Raising a lower bound with T1 and T2 operators, a few at a time: 4 electrons in 4 orbitals of [H₂B···H···CH₂OH]⁺ with H1 1.28 Å from B and 1.49 Å from C, with one electron removed

The reacting complex [H₂B···H···CH₂OH]⁺, with H1 1.28 Å from B and 1.49 Å from C, in a straight line. Bond lengths in Å: C–H8 1.10. We keep 4 electrons in 4 localized RHF/def2-SVP orbitals, and freeze the other 20. Filled in the mean field: 1 = σ(B–H1–C), 2 = σ(C–H8). Empty: 3 = σ*(H1–C), 4 = σ*(C–H8).

Let a_p and b_p remove an up and a down electron from orbital p, and E_pq = a_p†a_q + b_p†b_q. Then H = Σ h_pq E_pq + ½ Σ (pq|rs) (E_pq E_rs − δ_qr E_ps) is defined by these rounded integrals, with h_pq = h_qp and (pq|rs) = (qp|rs) = (rs|pq). Any others are set to zero. That can drop small repulsion integrals, apart from their mean field, which we add to h. With that and the rounding, this H is only a model of the active space. Energies are in millihartree.
h11 = −2080, h22 = −2311, h33 = −1668, h44 = −1377, h12 = −78, h13 = 69, h14 = −26, h23 = 50, h24 = −117, h34 = 87
(11|11) = 591, (11|22) = 304, (11|33) = 428, (11|44) = 290, (22|22) = 724, (22|33) = 484, (22|44) = 641, (33|33) = 587, (33|44) = 458, (44|44) = 630
(12|12) = 9, (13|13) = 91, (14|14) = 7, (23|23) = 38, (24|24) = 152, (34|34) = 28
(11|12) = 16, (11|13) = 82, (11|14) = −12, (11|23) = −31, (11|24) = 50, (11|34) = −24, (22|13) = −84, (22|14) = 26, (22|23) = 6, (22|24) = 20, (33|12) = 14, (33|13) = −70, (33|14) = 2, (33|23) = −8, (33|24) = 115, (33|34) = 3, (44|12) = −3, (44|13) = −78, (44|14) = 24, (44|23) = 5, (44|24) = −15, (44|34) = 3
(12|13) = −5, (12|14) = 4, (12|23) = −15, (12|24) = 14, (12|34) = −11, (13|14) = −11, (13|24) = −30, (13|34) = −5, (14|23) = −8, (14|24) = −7, (14|34) = −9, (23|24) = −9, (23|34) = 28

Here we take one electron away, and keep the same orbitals and geometry.

E₀ is the lowest energy of this finite-basis H for 3 electrons with total spin 1/2. ⟨H⟩ is linear in the moments γ_pq = ⟨E_pq⟩ and Γ(pq|rs) = ⟨E_pq E_rs⟩ − δ_qr γ_ps, the spin-free one- and two-electron reduced density matrices (RDMs). As H is real, we can take the state to be real, with γ_pq = γ_qp and Γ(pq|rs) = Γ(rs|pq) = Γ(qp|sr). Minimizing ⟨H⟩ over all values of the moments that meet a chosen set of necessary conditions is a semidefinite program, and gives a lower bound (the variational 2-RDM method, or bootstrap).

Our operators are the excitations E_pq, the triplet excitations M_pq = √6 b_p†a_q, the singlet pairs S_pq = b_q a_p + b_p a_q, the triplet pairs T_pq = √6 a_q a_p, the hole pairs S† and T†, and c_p = √2 a_p and c†. The square roots only clear fractions. Averaging a state over all directions of its spin leaves γ and Γ unchanged, so we always do so, for trial states too. Then γ and Γ determine the averages of our operators' products, through ⟨a_p†a_q⟩ = γ_pq/2, ⟨a_p†b_r†b_s a_q⟩ = [2Γ(pq|rs) + Γ(ps|rq)]/6 and ⟨a_p†a_r†a_s a_q⟩ = [Γ(pq|rs) − Γ(ps|rq)]/6, and the same with a and b exchanged.

The N-representability conditions that we impose are:
- Sum rules, two for the number of electrons and one for the total spin: Σ γ_pp = 3, Σ_r Γ(pq|rr) = 2γ_pq and Σ Γ(pq|qp) = 0.
- The square O†O has ⟨O†O⟩ ≥ 0 for every real combination O of the operators in a chosen basis, so that their moment matrix ⟨A†B⟩ is positive semidefinite. It has a block for each type of operator, and the constant 1 counts as type E. Complete blocks give the P (S, T), Q (S†, T†) and G (E, M) conditions.

For a cubic operator O, the three-body terms cancel in the anticommutator {O†, O} = O†O + OO†, which we take as its square. So ⟨{O†, O}⟩ ≥ 0 is one more condition on the same moments (Erdahl). Cubic operators in the basis get blocks of their own, with entries ⟨{A†, B}⟩. The blocks Ec and Ma hold the products E_pq c_r (spin 1/2) and M_pq a_r (spin 3/2), and if complete they give the T2 condition. Sc and Ta hold S_pq c_r (spin 1/2) and T_pq a_r (spin 3/2), and give T1. Not all are independent, as S_pq c_r + S_qr c_p + S_rp c_q = 0.

This H is small enough to diagonalize, so we do that first. To make a trial state, we take the main kets of the exact lowest state, and optimize and round their amplitudes. This trial state, which we don't normalize, gives an upper bound. In its kets, pq creates the singlet pair a_p†b_q† + a_q†b_p†, pp creates a_p†b_p†, and a lone p creates a_p†.
ψ = 500|22 1⟩ − 239|11 2⟩ + 59|22 3⟩ − 39|44 1⟩ − 28|23 1⟩ + 28|24 1⟩ + 23|33 2⟩ + 21|13 2⟩ − 15|33 1⟩ − 12|11 3⟩ − 11|22 4⟩ + 11|24 3⟩ + 9|34 1⟩ + 7|12 4⟩ + 5|11 4⟩ + 5|23 4⟩ − 4|44 3⟩ − 3|13 4⟩
Its energy is U ≈ −5442.434, and its correlation energy, counted from the determinant of its most occupied natural orbitals, is 22. The orbitals hold 1.17, 1.79, 0.03 and 0.02 electrons, each rounded separately. By the gap we mean U minus the lower bound, and by a gain or loss a rise or fall of the lower bound. We also use E₀ to judge our progress and decide when to stop.

We start with every linear and quadratic operator in the basis. The bound is then −5444.439.

At each step we look for single operators or small groups that would rule out the current minimizer, and shortlist them, mainly by cheap estimates that use ψ. We try each candidate by solving again, and keep the one that raises the bound most per operator. Those that we show or work through are picked afterwards: the winner, and a sample that favours large gains and violations. Choices are made before rounding, and ties or very near ties are broken arbitrarily. Gains, losses and computed bounds follow from the rounded gaps, so a very small gain or loss shows as zero. Moments, matrix entries, weights and other diagnostics are each rounded from unrounded values, so they can disagree in the last digits, or show as zero when small. Numbers are computed in floating point unless they are called proved. Proved bounds are rounded outwards, and the windows between them come from the printed numbers, as do percentages. By the minimizer we mean the optimal moments, taken near their analytic centre if they aren't unique.

In tables, O combines the new operators, and perhaps some already in the basis, so that its square has a negative average at the minimizer.

Steps 1 to 5, showing only what we keep:
step | gap | add | O | ⟨{O†, O}⟩ | in ψ | gain
1 | 2.005 | S11c2, S22c3, S22c4, S44c3 | S22c3 − 0.7 S22c4 + 0.2 S11c2 + 0.06 S44c3 | −0.020 | 0.011 | 0.522
2 | 1.483 | S12c4 | S12c4 − 0.7 S22c4 | −0.018 | 0.0037 | 0.190
3 | 1.293 | S14c2, S22c1, S34c1 | S14c2 + 0.6 S11c2 + 0.5 S22c4 + 0.33 S22c1 + 0.1 S34c1 | −0.0083 | 0.0060 | 0.270
4 | 1.023 | S12c3 | S12c4 − 0.8 S22c3 − 0.7 S12c3 + 0.1 S22c1 − 0.05 S44c3 | −0.0056 | 0.0044 | 0.086
5 | 0.937 | S11c3, S11c4, S13c2, S33c1 | S11c3 − 0.2 S11c4 − 0.2 S13c2 − 0.12 S33c1 − 0.1 S11c2 + 0.05 S34c1 | −0.0037 | 0.0014 | 0.273

The dual solution is a certificate: it writes ⟨H⟩ as the bound plus nonnegative terms, such as weighted squares. A term's slack is its value in ψ, so the slacks add up to the gap and show where the bound, or ψ, falls short. In a tight certificate, an operator's square can therefore have a large weight only if the operator nearly annihilates ψ. A certificate's split into squares isn't unique, so squares that we quote in different places can come from different splits. If a square averages to −v at the minimizer, forcing it up to zero should raise the bound by about kv²/2, where k is its stiffness. A new operator often gains more than that, since it allows other squares too. One extra solve gives the stiffness of every square: 1/k = gᵀ(∇²Φ)⁻¹g, where g is the gradient of that average with respect to the independent moments, and Φ = −μ Σ log det is the interior-point solver's barrier, summed over the blocks and scalar inequalities, at the central path's point with μ = gap/200.

Step 6. The gap is 0.664. We try 10 candidates, and show 6.
Slack in each block or other part of the certificate, leaving out any that rounds to zero: E 0.19, M 0.10, S 0.13, T 0.01, Sc 0.23.
Terms with most slack, taking at most one from each block: the square of S22c4 + 0.8 S14c2 − 0.56 S22c3 − 0.44 S12c4 + … with weight 33 has 0.12; the square of E24 − 0.83 E13 − 0.54 E23 + 0.64 + … with weight 155 has 0.10; the square of S23 + 0.88 S44 − 0.51 S24 − 0.4 S13 + … with weight 65 has 0.08.
For A = S11c4, B = S12c3, C = S13c4 and D = S33c4,
⟨{A†, A}⟩ = 8 − 8γ11 − 4γ44 + 4Γ(11|11) + 4Γ(11|44) = 0.10092
⟨{A†, B}⟩ = 2Γ(12|43) = 0.00691, ⟨{B†, B}⟩ = 4 − 2γ11 − 2γ22 − 2γ33 + 2Γ(11|22) + Γ(11|33) + 2Γ(12|21) + Γ(22|33) = 0.0125
⟨{A†, C}⟩ = −4γ13 + 4Γ(11|13) + 2Γ(13|44) = −0.3899, ⟨{B†, C}⟩ = γ24 − Γ(11|24) − Γ(12|41) + Γ(23|34) = 0.0092, ⟨{C†, C}⟩ = 4 − 2γ11 − 2γ33 − 2γ44 + 2Γ(11|33) + Γ(11|44) + 2Γ(13|31) + Γ(33|44) = 1.624
⟨{A†, D}⟩ = 4Γ(13|13) = −0.147, ⟨{B†, D}⟩ = −2Γ(13|24) − 2Γ(14|23) = −0.092, ⟨{C†, D}⟩ = −4γ13 + 4Γ(13|33) + 2Γ(13|44) = −0.152, ⟨{D†, D}⟩ = 8 − 8γ33 − 4γ44 + 4Γ(33|33) + 4Γ(33|44) = 7.74
So O = A − 0.6B + 0.24C + 0.02D has ⟨{O†, O}⟩ = −0.0012, against 0.0051 in ψ.
Adding S13c4 and S33c4 would give the enlarged matrix the lowest eigenvalue −0.0035, whose eigenvector's square has stiffness 17000, which suggests a gain of 0.10. They gain 0.178, and separately they gain 0.055 and 0.056.
Gains from other candidates: S13c4 → 0.055; S14c3 → 0.055; S33c4 → 0.056; S34c2 → 0.037; S44c1 → 0.080.
We keep S13c4 and S33c4.

Step 7. The gap is 0.486. We try 7 candidates, and show 4.
Terms with most slack: the square of S22c4 + 0.9 S11c3 + 0.84 S14c2 − 0.63 S22c3 + … with weight 28 has 0.17; the square of E24 − 0.82 E13 − 0.73 E23 + 0.52 + … with weight 137 has 0.06.
The off-diagonal moments that lower the minimizer's energy most, relative to ψ, are Γ(24|24) = −0.1267 (−0.1239 in ψ; coefficient 152 in ⟨H⟩, counting every term with this moment), Γ(13|24) = 0.044 (0.037 in ψ; coefficient −60 in ⟨H⟩) and Γ(11|24) = 0.057 (0.061 in ψ; coefficient 100 in ⟨H⟩).
add | lowest eigenvector of the enlarged matrix | eigenvalue −v | eigenvector's square in ψ | k | kv²/2 | gain
S23c4 | 0.4 S22c4 − 0.4 S12c3 + 0.4 S12c4 + 0.3 S23c4 + … | −0.00017 | 0.00084 | 98000 | 0.001 | 0.006
S33c2 | 0.7 S11c3 − 0.5 S11c4 − 0.3 S13c2 − 0.05 S33c2 + … | −0.00013 | 0.00092 | 730000 | 0.006 | 0.008
S44c1 | 0.6 S14c2 − 0.4 S11c2 − 0.4 S13c2 − 0.04 S44c1 + … | −0.0033 | 0.0012 | 23000 | 0.13 | 0.156
S44c2 | 0.5 S14c2 − 0.5 S11c2 − 0.4 S12c4 + 0.08 S44c2 + … | −0.0026 | 0.0018 | 26000 | 0.088 | 0.108
We keep S44c1, which takes three electrons from σ(B–H1–C) and σ*(C–H8).

Step 8. The gap is 0.330. We try 6 candidates, and show 5.
Slack by part: E 0.050, M 0.024, S 0.039, T 0.015, Sc 0.202.
Terms with most slack: the square of S14c2 + 0.86 S22c4 + 0.84 S11c3 − 0.64 S13c2 + … with weight 30 has 0.11; the square of E24 − 0.45 E13 − 0.41 E23 + 0.4 + … with weight 240 has 0.05.
add | eigenvector | −v | in ψ | k | kv²/2 | gain
S23c4, S33c2 | 0.5 S23c4 − 0.5 S22c4 − 0.5 S11c4 − 0.3 S13c2 + … | −0.00030 | 0.00022 | 56000 | 0.003 | 0.010
S24c3 | 0.6 S11c3 + 0.4 S12c4 − 0.3 S22c3 + 0.2 S24c3 + … | −0.00028 | 0.00041 | 160000 | 0.006 | 0.013
S33c2 | 0.5 S11c3 + 0.3 S12c4 − 0.3 S22c3 − 0.03 S33c2 + … | −0.000047 | 0.00038 | 2700000 | 0.003 | 0.004
S34c2 | 0.5 S11c3 + 0.5 S12c4 − 0.3 S11c4 − 0.1 S34c2 + … | −0.00025 | 0.00031 | 410000 | 0.013 | 0.016
S44c2 | 0.7 S12c4 − 0.4 S11c4 + 0.3 S11c3 − 0.06 S44c2 + … | −0.00024 | 0.00017 | 580000 | 0.017 | 0.013
We keep S34c2, which takes three electrons from σ(C–H8), σ*(H1–C) and σ*(C–H8).

Step 9. The gap is 0.314. We try 5 candidates, and show 4.
Gains from some candidates: S23c4 → 0.002; S23c4 and S33c2 → 0.007; S33c2 → 0.002; S44c2 → 0.008.
A larger group can help where its members can't. So when progress is slow, we may also add many of a block's operators at once, and repeatedly drop those that the certificate needs least. Of the groups along the way that are small enough for one step (never over 14) and keep over 15% of the gain that the pruning starts with, we take the one that gains most per operator. Blocks that are hardly violated or lack fewer than four operators are left out. A dash means that the operators added gain too little to be worth pruning, or that pruning left no such group.
block | lowest eigenvalue if complete | missing operators | gain from all | group left by pruning | its gain | per operator
Ec | −0.0018 | 64 | 0.290 | – | – | –
Ma | −0.0010 | 24 | 0.079 | M11a3, M11a4, M13a4, M21a4, M23a4, M31a3, M31a4, M32a4, M33a4, M41a2, M41a3, M41a4, M42a3, M42a4 | 0.021 | 0.0015
Sc | −0.00048 | 7 | 0.017 | – | – | –
We keep S44c2, which takes three electrons from σ(C–H8) and σ*(C–H8).

Step 10. The gap is 0.306. We try 4 candidates.
add | eigenvector | −v | in ψ | k | kv²/2 | gain
S23c4 | 0.5 S23c4 − 0.4 S22c4 − 0.4 S12c4 − 0.4 S11c4 + … | −0.00024 | 0.00058 | 40000 | 0.001 | 0.003
S23c4, S33c2 | 0.6 S23c4 − 0.5 S22c4 − 0.4 S11c4 − 0.3 S13c2 + … | −0.00041 | 0.00023 | 43000 | 0.004 | 0.009
S24c3 | 0.4 S22c4 + 0.4 S24c3 + 0.4 S12c4 + 0.4 S11c4 + … | −0.00021 | 0.00053 | 55000 | 0.001 | 0.003
S33c2 | 0.7 S12c4 − 0.3 S22c4 + 0.3 S11c3 + 0.06 S33c2 + … | −0.000081 | 0.00025 | 830000 | 0.003 | 0.003
We keep S23c4 and S33c2.

Step 11. The gap is 0.297.
We find no single operator or small group that rules out the minimizer.
We again try pruning whole blocks.
block | lowest eigenvalue if complete | missing operators | gain from all | group left by pruning | its gain | per operator
Ec | −0.0016 | 64 | 0.277 | – | – | –
Ma | −0.00089 | 24 | 0.082 | M11a2, M11a4, M13a4, M21a2, M21a4, M31a3, M31a4, M32a4, M33a4, M41a3, M41a4, M42a3, M42a4, M43a4 | 0.013 | 0.0009
We keep M11a2, M11a4, M13a4, M21a2, M21a4, M31a3, M31a4, M32a4, M33a4, M41a3, M41a4, M42a3, M42a4 and M43a4.

Step 12. The gap is 0.284. We try 16 candidates, and show 10.
add | eigenvector | −v | in ψ | k | kv²/2 | gain
M11a3 | 0.7 M42a4 + 0.4 M43a4 + 0.4 M32a4 − 0.03 M11a3 + … | −0.00017 | 0.00033 | 620000 | 0.009 | 0.011
M11a3, M21a3, M22a3 | 0.5 M31a3 + 0.4 M31a4 + 0.4 M42a4 + 0.4 M41a3 + … | −0.00040 | 0.00020 | 160000 | 0.013 | 0.027
M11a3, M22a3 | 0.5 M42a4 + 0.4 M31a3 + 0.4 M32a4 + 0.4 M31a4 + … | −0.00036 | 0.00018 | 200000 | 0.013 | 0.022
M11a3, M22a3, M23a4 | 0.5 M31a3 + 0.5 M32a4 + 0.4 M31a4 − 0.3 M41a4 + … | −0.00043 | 0.00023 | 160000 | 0.015 | 0.030
M11a3, M22a4 | 0.8 M42a4 + 0.4 M32a4 + 0.3 M31a3 + 0.3 M43a4 + … | −0.00028 | 0.00027 | 510000 | 0.020 | 0.021
M12a3 | 0.7 M42a4 + 0.6 M43a4 + 0.3 M32a4 + 0.04 M12a3 + … | −0.00012 | 0.00028 | 1300000 | 0.009 | 0.009
M12a4 | 0.6 M42a4 − 0.4 M41a4 + 0.4 M31a4 + 0.06 M12a4 + … | −0.000056 | 0.00026 | 1600000 | 0.003 | 0.003
M22a3 | 0.5 M31a4 + 0.5 M41a3 − 0.4 M41a4 − 0.017 M22a3 + … | −0.000076 | 0.00026 | 460000 | 0.001 | 0.002
M23a4 | 0.9 M42a4 + 0.2 M43a4 + 0.2 M42a3 + 0.03 M23a4 + … | −0.00018 | 0.00017 | 380000 | 0.006 | 0.009
M32a3 | 0.5 M42a4 + 0.5 M31a4 + 0.4 M41a3 + 0.08 M32a3 + … | −0.00011 | 0.00026 | 650000 | 0.004 | 0.006
We keep M11a3, which takes two electrons from σ(B–H1–C) and σ*(H1–C) and puts one into σ(B–H1–C).

Step 13. The gap is 0.273. We try 12 candidates, and show 6.
add | eigenvector | −v | in ψ | k | kv²/2 | gain
M12a4 | 0.5 M42a4 + 0.4 M31a4 + 0.4 M41a3 + 0.06 M12a4 + … | −0.000062 | 0.00019 | 1800000 | 0.003 | 0.004
M21a3 | 0.6 M42a4 + 0.4 M31a4 + 0.4 M41a3 + 0.01 M21a3 + … | −0.00010 | 0.00020 | 1600000 | 0.008 | 0.007
M22a3 | 0.5 M31a4 + 0.5 M42a4 + 0.4 M41a3 − 0.03 M22a3 + … | −0.00016 | 0.00017 | 790000 | 0.010 | 0.011
M22a3, M23a4 | 0.4 M41a4 + 0.4 M42a4 − 0.4 M32a4 − 0.4 M31a3 + … | −0.00036 | 0.00024 | 170000 | 0.011 | 0.019
M22a4 | 0.8 M42a4 + 0.3 M41a3 + 0.3 M32a4 + 0.07 M22a4 + … | −0.00014 | 0.00027 | 960000 | 0.009 | 0.010
M23a4 | 0.9 M42a4 + 0.3 M41a4 + 0.2 M42a3 + 0.03 M23a4 + … | −0.00014 | 0.00019 | 290000 | 0.003 | 0.006
We keep M22a3, which takes two electrons from σ(C–H8) and σ*(H1–C) and puts one into σ(C–H8).

Step 14. The gap is 0.262. We try 8 candidates, and show 6.
Gains from some candidates: M12a4 → 0.004; M21a3 → 0.005; M22a4 → 0.007; M23a4 → 0.008; M31a2 → 0.006; M32a3 → 0.001.
We again try pruning whole blocks.
block | lowest eigenvalue if complete | missing operators | gain from all | group left by pruning | its gain | per operator
Ec | −0.0017 | 64 | 0.242 | – | – | –
Ma | −0.00056 | 8 | 0.047 | M21a3, M22a4, M23a4, M31a2, M41a2 | 0.037 | 0.0074
We keep M23a4, which takes two electrons from σ*(H1–C) and σ*(C–H8) and puts one into σ(C–H8).

Step 15. The gap is 0.254. We try 13 candidates, and show 9.
add | eigenvector | −v | in ψ | k | kv²/2 | gain
M12a3 | 0.6 M42a4 + 0.5 M43a4 − 0.3 M31a4 + 0.03 M12a3 + … | −0.000017 | 0.00023 | 1100000 | <0.001 | 0.001
M12a4 | 0.4 M31a4 − 0.4 M41a4 + 0.4 M41a3 + 0.05 M12a4 + … | −0.000049 | 0.00014 | 3200000 | 0.004 | 0.004
M21a3, M31a2, M41a2 | 0.7 M32a4 + 0.5 M21a2 + 0.4 M31a3 + 0.2 M11a2 + … | −0.00047 | 0.00057 | 150000 | 0.017 | 0.021
M22a4 | 0.8 M42a4 + 0.4 M41a3 + 0.3 M31a4 + 0.06 M22a4 + … | −0.00010 | 0.00017 | 800000 | 0.004 | 0.007
M31a2 | 0.6 M32a4 + 0.5 M43a4 − 0.4 M41a3 − 0.016 M31a2 + … | −0.00017 | 0.00038 | 230000 | 0.003 | 0.003
M31a2, M32a3 | 0.5 M43a4 − 0.4 M41a3 − 0.4 M31a4 + 0.4 M41a4 + … | −0.00031 | 0.00030 | 230000 | 0.011 | 0.012
M31a2, M41a2 | 0.7 M32a4 + 0.4 M21a2 + 0.3 M31a3 − 0.3 M41a3 + … | −0.00034 | 0.00044 | 180000 | 0.010 | 0.010
M32a3 | 0.6 M41a4 − 0.5 M31a4 − 0.4 M41a3 − 0.1 M32a3 + … | −0.00011 | 0.00026 | 480000 | 0.003 | 0.005
M41a2 | 0.7 M32a4 + 0.5 M31a3 + 0.3 M43a4 + 0.005 M41a2 + … | −0.000023 | 0.00040 | 400000 | <0.001 | 0.001
We keep M21a3, M31a2 and M41a2.

Step 16. The gap is 0.233. We try 6 candidates, and show 4.
add | eigenvector | −v | in ψ | k | kv²/2 | gain
M12a4 | 0.5 M42a4 + 0.3 M41a3 + 0.3 M43a4 + 0.1 M12a4 + … | −0.00010 | 0.00011 | 790000 | 0.004 | 0.005
M22a4 | 0.7 M42a4 + 0.4 M41a3 + 0.3 M31a4 + 0.06 M22a4 + … | −0.000095 | 0.00014 | 1600000 | 0.007 | 0.008
M22a4, M32a3 | 0.5 M41a4 − 0.4 M31a4 − 0.4 M41a3 − 0.4 M42a4 + … | −0.00022 | 0.000071 | 280000 | 0.007 | 0.014
M32a3 | 0.5 M41a4 − 0.4 M31a4 − 0.4 M41a3 − 0.1 M32a3 + … | −0.00011 | 0.00020 | 530000 | 0.003 | 0.006
We keep M22a4, which takes two electrons from σ(C–H8) and σ*(C–H8) and puts one into σ(C–H8).

Steps 17 and 18, showing only what we keep:
step | gap | add | O | ⟨{O†, O}⟩ | in ψ | gain
17 | 0.225 | M32a3 | (no short one found with round coefficients and a sizeable violation) | – | – | 0.006
18 | 0.219 | M12a4 | (no short one found with round coefficients and a sizeable violation) | – | – | 0.003

At step 17 we also tried adding many operators at once and pruning them, but got no better small group. With 43 operators added, the bound is −5442.650 and the gap is 0.216. We stop here, after trying one more step and undoing it, because its best candidate, M12a3, would gain only 0.001. Adding many operators at once and pruning them gives no better small group.

To judge what completing one block would gain, we can add up kv²/2 over the negative eigenvectors that it would have at the last minimizer:
block | lowest eigenvalue | Σ kv²/2 | gain
Ec | −0.0015 | 0.43 | 0.196
Ma | −0.000016 | <0.001 | 0.001
Sc | 0 | 0 | 0.000
Ta | 0.0026 | 0 | 0.000
Completing every cubic block would leave a gap of 0.020.

To see which of the first 17 choices still matter, we take each out of the final basis in turn:
operators | gain when added | loss if removed now
S11c2, S22c3, S22c4, S44c3 | 0.522 | 0.092
S12c4 | 0.190 | 0.008
S14c2, S22c1, S34c1 | 0.270 | 0.135
S12c3 | 0.086 | 0.027
S11c3, S11c4, S13c2, S33c1 | 0.273 | 0.336
S13c4, S33c4 | 0.178 | 0.045
S44c1 | 0.156 | 0.035
S34c2 | 0.016 | 0.001
S44c2 | 0.008 | 0.011
S23c4, S33c2 | 0.009 | 0.009
M11a2, M11a4, M13a4, M21a2, M21a4, M31a3, M31a4, M32a4, M33a4, M41a3, M41a4, M42a3, M42a4, M43a4 | 0.013 | 0.081
M11a3 | 0.011 | 0.026
M22a3 | 0.011 | 0.014
M23a4 | 0.008 | 0.003
M21a3, M31a2, M41a2 | 0.021 | 0.025
M22a4 | 0.008 | 0.005
M32a3 | 0.006 | 0.007

The sum-of-squares certificate for the conditions that we chose, rounded to rational numbers and verified in exact arithmetic, proves E₀ ≥ −5442.650. These are some of its main squares:
weight | operator | slack
49 | M42a4 + 0.6 M32a4 + 0.59 M31a3 + 0.45 M43a4 + … | 0.019
38 | S11c3 + 0.81 S14c2 − 0.69 S13c2 − 0.56 S11c4 + … | 0.082
31 | M43a4 − 0.51 M32a4 − 0.34 M21a2 + 0.32 M33a4 + … | 0.006
25 | M41a4 − 0.81 M31a4 − 0.67 M41a3 + 0.54 M42a3 + … | 0.007
12 | M32a4 + 0.78 M31a3 + 0.51 M21a2 + 0.23 M11a2 + … | 0.008
5.4 | S11c2 − 0.71 S23c4 + 0.53 S13c2 + 0.45 S22c1 + … | 0.001
Since M31a4 takes an electron from the nearly empty σ*(C–H8), and its adjoint takes an electron from the nearly empty σ*(H1–C), both nearly annihilate ψ, and its square averages to only 0.071 there.
To see why M21a2 and M11a2 go together, note that M21a2|11 2⟩ = M11a2|22 1⟩. These kets have amplitudes −239 and 500 in ψ, so they cancel in M21a2 + 0.48 M11a2. Its square averages to 0.080 in ψ, against 0.60 for M21a2 alone.
Note that S11c2|11 2⟩ = S22c1|22 1⟩. These kets have amplitudes −239 and 500 in ψ, so they cancel in S11c2 + 0.48 S22c1. Its square averages to 0.0093 in ψ, against 0.73 for S11c2 alone.

With the trial state, we have proved −5442.650 ≤ E₀ ≤ −5442.433, a window of 0.217, or 1.0% of ψ's correlation energy. Our earlier diagonalization gave E₀ ≈ −5442.450, so the lower bound is off by 0.200 and the upper by 0.017.